Onsager's bound for 80 ions in an anisotropic harmonic trap

80 classical point ions move in three dimensions: 40 of kind A (charge q = 1) and 40 of kind B (charge q = 13). A pair at distance r has the energy qq′/r, and the trap gives each particle q(x² + 2y² + 4z²)/2. Enclose the lowest energy E₀.

Bounds are rounded outwards (lower ones down, upper ones up), and the balanced spring constants down. Gaps come from the printed bounds, and shares of the gap are rounded so that they add up.

Onsager's idea is to smear each charge over a ball of radius a. By Newton's theorem that can only lower the repulsions, and it adds the self-energy 3q²/(5a). The result is a charged fluid, whose energy is convex in its density, so it can't lie below the fluid's equilibrium.

The fluid. A uniform ellipsoid with charge Q = 560 cancels the trap if its semi-axes have the product 3Q/7 = 240 and its depolarizing factors are 1/7, 2/7 and 4/7. The semi-axes X, Y, Z = 10.87301, 6.4375, 3.42882 balance spring constants of 0.99999, 1.99999, 3.99999, just below the true ones, which keeps the bound valid. Its energy is 0.9Q² R_F(X², Y², Z²) = 282240 × 0.14769767 ≈ 41686.19, with Carlson's elliptic integral.

Smearing also raises a particle's trap energy by (7/10)qa². The two costs are least at a³ = (3/7)q, when the ball has the fluid's density, and then total 0.9q²/a. The table uses the unrounded a.
kind | a | cost each | cost in all
A | 0.7539 | 1.19372 | 47.75
B | 1.7728 | 85.79731 | 3431.89
Subtracting 3479.64 gives E₀ ≥ 38206.5.

The best of 300 numerical descents gives 38206.5 ≤ E₀ ≤ 38250.8. Smearing adds 331.4 to each of its second moments Σqx², which the table compares with the fluid's.
axis | fluid's edge | farthest particle | fluid's moment | crystal's | smeared crystal's
x | 10.87 | 9.11 | 13241 | 12916 | 13247
y | 6.44 | 5.33 | 4641 | 4318 | 4649
z | 3.43 | 2.98 | 1317 | 987.1 | 1319

Overlapping balls account for 14.2% of the gap (uncertified, from unrounded values): 10 AA pairs within 1.51, the closest at 1.25 (under 0.1%); 125 AB pairs within 2.53, the closest at 2.13 (0.5%) and 116 BB pairs within 3.55, the closest at 2.84 (13.7%). The rest is the smeared crystal's energy above the fluid's. Relative to the correlation energy, 3435, by which the crystal undercuts the 41686.19 of the fluid, the gap is 1.3%. Other shapes, each at its best size, do no better:
smearing | lower bound | gap
hollow spheres | 38032 | 6.4%
Gaussian clouds | 38088 | 4.7%
balls of one radius, 1.733 | 38154.6 | 2.8%

By the virial theorem the trap holds a third of E₀, so in any ground state its energy is between 12735.5 and 12750.3.